Choosing N-representability conditions beyond P, Q and G: 6 electrons in 6 orbitals of Ni(CO)F₃⁻ with its C–O bond stretched to 2.20 Å

Ni(CO)F₃⁻, square planar at the metal, with its C–O bond stretched from 1.15 to 2.20 Å. It lies in the yz plane. We keep 6 electrons in 6 localized RHF/def2-SVP orbitals, and freeze the other 64. Filled in the mean field: 1 = pz(C), 2 = d(Ni), 3 = px(O). Empty: 4 = px(C), 5 = py(C), 6 = σ*(C–O).

H = Σ h_pq E_pq + ½ Σ (pq|rs)(E_pq E_rs − δ_qr E_ps), where E_pq = a_p†a_q + b_p†b_q, and a and b annihilate up and down electrons. Our bounds are for this finite model, defined by these rounded integrals, with h_pq = h_qp, (pq|rs) = (qp|rs) = (rs|pq) and all others zero. All energies are in millihartree.
h11 = −2124, h22 = −2248, h33 = −2065, h44 = −1924, h55 = −1845, h66 = −2061, h12 = −47, h16 = 77, h26 = −6, h34 = 5
(11|11) = 541, (11|22) = 288, (11|33) = 304, (11|44) = 494, (11|55) = 498, (11|66) = 366, (22|22) = 983, (22|33) = 133, (22|44) = 325, (22|55) = 287, (22|66) = 153, (33|33) = 783, (33|44) = 228, (33|55) = 228, (33|66) = 677, (44|44) = 575, (44|55) = 523, (44|66) = 280, (55|55) = 589, (55|66) = 284, (66|66) = 729
(12|12) = 3, (13|13) = 5, (14|14) = 27, (15|15) = 29, (16|16) = 84, (24|24) = 2, (25|25) = 1, (26|26) = 1, (34|34) = 6, (36|36) = 36, (45|45) = 29, (46|46) = 7, (56|56) = 8
(11|12) = 12, (11|16) = 81, (11|26) = 4, (11|34) = 13, (22|12) = 1, (22|16) = 47, (22|26) = −16, (22|34) = 11, (33|12) = −1, (33|16) = −132, (33|26) = 10, (33|34) = −49, (44|12) = 11, (44|16) = 100, (44|26) = 1, (44|34) = 22, (55|12) = 11, (55|16) = 101, (55|26) = 2, (55|34) = 19, (66|16) = −122, (66|26) = 11, (66|34) = −35
(12|16) = 5, (12|26) = 1, (12|34) = 1, (13|14) = 4, (13|36) = −12, (13|46) = 3, (14|46) = 12, (15|25) = 1, (15|56) = 13, (16|26) = −2, (16|34) = 18, (23|36) = 1, (26|34) = −1, (35|45) = 2, (36|46) = −3

How cheaply can we bound the energy E of the lowest singlet to within 1.5? The variational 2-RDM (two-electron reduced density matrix) lower bound, or bootstrap, is a semidefinite program. Its unknowns are the one- and two-body moments (expectation values), and it minimizes ⟨H⟩ under conditions that the true state meets. The moments that it finds, the minimizer, need not be those of any state. They can be taken real, and averaged over spin rotations and the changes of orbitals' signs that leave H unchanged. We start with the sum rules ⟨N⟩ = 6, ⟨E_pq N⟩ = 6⟨E_pq⟩ and ⟨S²⟩ = 0, and with ⟨O†O⟩ ≥ 0 for every O that removes two electrons (the P condition), adds two (Q) or moves one (G). At each step we try further conditions, going on to larger ones, up to a limit, if none gains much. We shortlist them by their results, and from that list keep the cheapest that meets the target, or else the cheapest that gains at least half as much as the best.

For orbital 1, say, α1 = a1†a1, β1 = b1†b1, α1′ = 1 − α1, n1 = E11, m1 = 2 − n1, q1 = n1 − 1, S1 is its spin, and z1 and s1 project on zero and single occupation. A configuration lists the number of electrons in each orbital. The upper bound comes from a trial state, here the lowest singlet eigenvector, at −7783.37. Its main configurations, with their weights rounded down, are 121101 56.4%, 221100 30.2%, 222000 9.6%, 122001 1.9%, 021102 0.52%, 211101 0.49%. Numbers are computed in floating point unless they are called proved. Proved bounds are rounded outwards. Unproved energies and gains can be off by 1 in their last digit, as we round them so that they add up. Working uses the printed numbers, an expectation value given without working uses the unrounded moments, and a 0 may be a small number rounded.

Step 1. P, Q and G give −7792.11, which leaves a gap of 8.74. We show a few of the moments, rounded, in units of 10⁻⁴. We mostly pick ones that differ a lot from the trial state's, or that a test below depends on.
moment | meaning | trial state | minimizer
z1 | pz(C) empty | 87 | 280
m1n6 | holes in pz(C) times electrons in σ*(C–O) | 6174 | 6690
S1·S3 | spin correlation of pz(C) and px(O) | −2082 | −1447
S1·S6 | spin correlation of pz(C) and σ*(C–O) | −3600 | −3858
S4·S6 | spin correlation of px(C) and σ*(C–O) | −2100 | −1465
E61 | an electron from pz(C) to σ*(C–O) | −5241 | −5380
E61² | a pair from pz(C) to σ*(C–O) | −1075 | −1549
Against the trial state, the minimizer changes the terms of H that move no electrons by +9.7. Among the others, it saves most on moving an electron from pz(C) to σ*(C–O) (−9.4), then a pair from pz(C) to σ*(C–O) (−4.0), then an electron from px(O) to px(C) (−4.0).

Erdahl's T1 condition is ⟨O†O + OO†⟩ ≥ 0 for any sum O of products of three annihilators. The three-body terms cancel. T2 is like T1, but for products of a creator followed by two annihilators. The negative eigenvalues of the whole T1 matrix, over spin orbitals, add up to −3260 in those units, with most weight on products of the orbitals 146 (14%), 136 (13%), 134 (13%) and 346 (12%). Those of T2 add up to −17864, led by 4†16 (6%), 6†34 (5%), 3†16 (5%) and 1†34 (5%).

To find the numbered tests, we scan thousands of simple inequalities at the minimizer, and pick a few that it breaks, favouring short ones with a large estimated gain.

T2′ extends T2 by letting each of its two squares add its own single annihilators, on any of the same orbitals, to O.
(1) This tests the spins and occupations of pz(C), px(C) and σ*(C–O) with the T2′ operators u = E41a6, v = E46a1 and w = a1E13, writing (u,v) for ⟨u†v + vu†⟩.
(u,u) = ⟨½ m1 + ½ n6 + ½ m1q4 − ½ m1n6 − ½ q4n6 − 2 S1·S4⟩ = 356
(v,v) = ⟨½ m1 + ½ n6 + ½ m1q4 − ½ m1n6 − ½ q4n6 − 2 S4·S6⟩ = 5702
(w,w) = ⟨m1 − z1 − 2 S1·S3⟩ = 8636
(u,v) = ⟨−¼ m1 − ¼ n6 − ¼ m1q4 + ¼ m1n6 + ¼ q4n6 + S1·S4 − S1·S6 + S4·S6⟩ = 2215
(u,w) = ⟨−½ E13E64⟩ = 425
(v,w) = ⟨E13E64⟩ = −851
For O = 9u − 3v − w, (O,O) = 81(356) + 9(5702) + 8636 − 54(2215) − 18(425) + 6(−851) = −43576, which is impossible. The trial state gives 25885.

(2) W = 3 S1·S6 − 5 S1·S4 vanishes unless pz(C) has an unpaired electron. If only orbital 6 has one too, W ≥ −9/4, and if only 4 has, W ≥ −5/4. If both have, W is −½ in the quartet and −3 or 4 in the doublets. So W ≥ −3 s1.
⟨3 s1 + 3 S1·S6 − 5 S1·S4⟩ = 3(5462) + 3(−3858) − 5(1208) = −1228, which is impossible. The trial state gives 243. Mixing in 1228/1471 ≈ 83% of the trial state would repair it, so alone it can close at most that much of the gap.

Braces limit O to some orbitals. Three sets in braces give the orbitals for each of O's three factors. Doublet or quartet limits O to that spin. We can ask that a few orbitals have a positive reduced density matrix, with only the electron numbers and spins that the other orbitals can complete. Its higher moments are new unknowns, shared with any other condition on those orbitals.
A condition's cost is its number of Lagrange multipliers: one for an equation or inequality, and r(r + 1)/2 for each spin block with r rows, which makes 2034 for P, Q and G. Its least eigenvalue is that of its matrix at the current minimizer, in the moments' units, with a row for each distinct product of operators. Its gain is the rise in the bound when we add it and solve again. A density matrix has a row for each allowed state. Higher moments are chosen to make the least eigenvalue as large as possible, even where kept conditions share them.
To search for good orbitals for a type of condition, we estimate the gains of many choices, solve with up to three of the most promising, and list the best. Other candidates may just take the orbitals of a numbered test. In all we solve with 13 conditions, and list 8.
condition | cost | least eigenvalue | gain
(2) alone | 1 | – | 0.36
(1) with any coefficients | 6 | −495 | 0.50
density matrix of {1,4,6} | 105 | −30 | 2.43
density matrix of {1,3,6} | 105 | −23 | 4.51
T1 on {1,3,4,6} | 220 | −318 | 2.68
quartet T2 on {1,3,4,6} | 300 | −318 | 2.55
density matrices of {1,3,4}, {1,3,6} and {1,4,6} | 315 | −30 | 5.29
T2′ on {1,3,4}†{1,6}{4,6} | 480 | −331 | 2.11
We keep the density matrix of {1,3,6}, and the gap falls to 4.23.

Step 2.
moment | meaning | trial state | minimizer
q3q4 | excess electrons in px(O) times excess electrons in px(C) | −1179 | −1301
S1·S3 | spin correlation of pz(C) and px(O) | −2082 | −1753
S4·S6 | spin correlation of px(C) and σ*(C–O) | −2100 | −1758
E61 | an electron from pz(C) to σ*(C–O) | −5241 | −5439
E31E41 | electrons from pz(C) to px(O) and from pz(C) to px(C) | 175 | −95

The negative eigenvalues of T1 add up to −1368, led by 334 (14%), 344 (14%), 116 (7%) and 133 (7%). Those of T2 add up to −6885, led by 4†16 (9%), 3†16 (9%), 1†34 (4%) and 6†34 (4%).

(3) This tests the amplitude for moving two electrons from px(O) and px(C) to pz(C) and σ*(C–O) with the T1 operators u = a3b3a4, v = a1a3b6 and w = a1b1a3.
(u,u) = ⟨α3β3α4 + α3′β3′α4′⟩ = ⟨½ − ½ s3 + ½ q3q4⟩ = 4
(v,v) = ⟨α1α3β6 + α1′α3′β6′⟩ = ⟨¼ m1 + ¼ n6 − ¼ m1q3 − ¼ m1n6 + ¼ q3n6 + ⅓ S1·S3 − ⅓ S1·S6 − ⅓ S3·S6⟩ = 1742
(w,w) = ⟨α1β1α3 + α1′β1′α3′⟩ = ⟨½ − ½ m1 + ½ q3 + z1 − ½ m1q3⟩ = 2563
(u,v) = ⟨a1†b6†b3a4⟩ = ⟨⅙ E13E64 + ⅓ E63E14⟩ = −221
(u,w) = ⟨−a4†b3†b1a1⟩ = ⟨−½ E31E41⟩ = 47
(v,w) = ⟨b6†b1α1′ − b6†b1α3⟩ = ⟨−⅓ E61 + ½ E61m1 − ⅓ E61q3 − ⅙ E31E63⟩ = 1513
For O = 8u + 2v − w, (O,O) = 64(4) + 4(1742) + 2563 + 32(−221) − 16(47) − 4(1513) = −4089, which is impossible. The trial state gives 359.

We solve with 10 conditions, and list 6.
condition | cost | least eigenvalue | gain
(3) alone | 1 | – | 0.13
(3) with any coefficients | 6 | −63 | 0.17
density matrix of {3,4,6} | 105 | −7.5 | 0.92
density matrices of {1,2,5}, {1,3,4} and {3,4,6} | 315 | −7.5 | 1.03
T2 on {1,3,4} | 423 | −46 | 0.06
T1 on {1,4}{3,4,6}{1,2,3,6} | 480 | −185 | 0.90
We keep the density matrix of {3,4,6}, and the gap falls to 3.31.

Step 3.
moment | meaning | trial state | minimizer
n5 | electrons in py(C) | 5 | 51
S3·S5 | spin correlation of px(O) and py(C) | 0 | −28
E61 | an electron from pz(C) to σ*(C–O) | −5241 | −5309
E13E64 | electrons from px(O) to pz(C) and from px(C) to σ*(C–O) | −721 | −1151
E61E43 | electrons from pz(C) to σ*(C–O) and from px(O) to px(C) | −4407 | −5025

The negative eigenvalues of T1 add up to −1099, led by 334 (12%), 116 (11%), 344 (11%) and 446 (9%). Those of T2 add up to −5810, led by 4†16 (8%), 3†16 (8%), 1†34 (5%) and 4†13 (5%).

(4) This tests the amplitude for moving an electron from px(O) to px(C) with the T1 operators u = a1b1a6, v = a1a3b3, w = a4b4a6 and x = a1b3a4.
(u,u) = ⟨α1β1α6 + α1′β1′α6′⟩ = ⟨½ n6 + z1 − ½ m1n6⟩ = 35
(v,v) = ⟨α1α3β3 + α1′α3′β3′⟩ = ⟨½ + ½ q3 − ½ s3 − ½ m1q3⟩ = 1009
(w,w) = ⟨α4β4α6 + α4′β4′α6′⟩ = ⟨½ − ½ q4 − ½ s4 + ½ q4n6⟩ = 1008
(x,x) = ⟨α1β3α4 + α1′β3′α4′⟩ = ⟨¼ + ¼ q3 + ¼ q4 − ¼ m1q3 − ¼ m1q4 + ¼ q3q4 − ⅓ S1·S3 + ⅓ S1·S4 − ⅓ S3·S4⟩ = 5258
(u,v) = ⟨−a6†b1†b3a3⟩ = ⟨−½ E13E63⟩ = 43
(u,w) = ⟨a4†b4†b1a1⟩ = ⟨½ E41²⟩ = −71
(u,x) = ⟨a6†b1†b3a4⟩ = ⟨⅓ E13E64 + ⅙ E63E14⟩ = −408
(v,w) = 0
(v,x) = ⟨a4†a3α1′ − a4†a3β3⟩ = ⟨−½ E43 + ½ E43m3 + ⅙ E43m1 + ⅙ E41E13⟩ = −1694
(w,x) = ⟨−a6†b4†b3a1⟩ = ⟨−⅙ E41E63 − ⅓ E61E43⟩ = 1565
For O = 7u + 5v − 4w + 3x, (O,O) = 49(35) + 25(1009) + 16(1008) + 9(5258) + 70(43) − 56(−71) + 42(−408) − 40(0) + 30(−1694) − 24(1565) = −8140, which is impossible. The trial state gives 5271. So alone it can close at most 8140/13411 ≈ 61% of the gap.

We solve with 23 conditions, and list 11.
condition | cost | least eigenvalue | gain
(4) alone | 1 | – | 0.10
(4) with any coefficients | 10 | −87 | 0.10
quartet T2 on {1,3,4} | 45 | −18 | 0.02
density matrix of {1,3,4} | 105 | −2.2 | 0.11
T1 on {1,3,4,6} | 220 | −133 | 0.52
quartet T2 on {1,3,4,6} | 300 | −137 | 0.52
density matrices of {1,2,5}, {1,3,4} and {3,4,6} | 315 | −2.2 | 0.11
T2 on {1,4,6}†{1,3,4}{1,3,4} | 423 | −85 | 0.25
density matrix of {1,3,4,6} | 860 | −5.8 | 3.17
T1 on {1,2,3,4,6} | 875 | −140 | 0.73
T2 on {1,4,6}†{1,3,6}{1,3,4,6} | 1206 | −134 | 0.72
The last addition has cut the gain of the density matrices of {1,2,5}, {1,3,4} and {3,4,6} from 1.03 to 0.11. We keep the density matrix of {1,3,4,6}, and the gap falls to 0.14.

These three additions cost 1070, and meet the target. Leaving out each addition in turn would lose 0.00, 0.00 and 3.17. So the density matrix of {1,3,6}, the costliest that the target can spare, could now be dropped, which would save 105 and leave a gap of 0.14. For comparison, P, Q and G would leave 5.71 with all of T1 at a cost of 2695, or 2.97 with all of T2′ at a cost of 30201.

For the conditions that we kept, the Lagrange multipliers write H as a constant plus terms with nonnegative expectation values (a sum-of-squares certificate, too long to print). Rounding them and the trial state, checking in exact arithmetic and rounding the result outwards proves −7783.52 ≤ E ≤ −7783.37.
Evaluating the certificate in the trial state shows where the remaining gap is, rounded so as to add up: 0.03 in P, 0.01 in Q, 0.09 in G and 0.01 in the density matrix of {1,3,4,6}. The other conditions have under 0.01 each.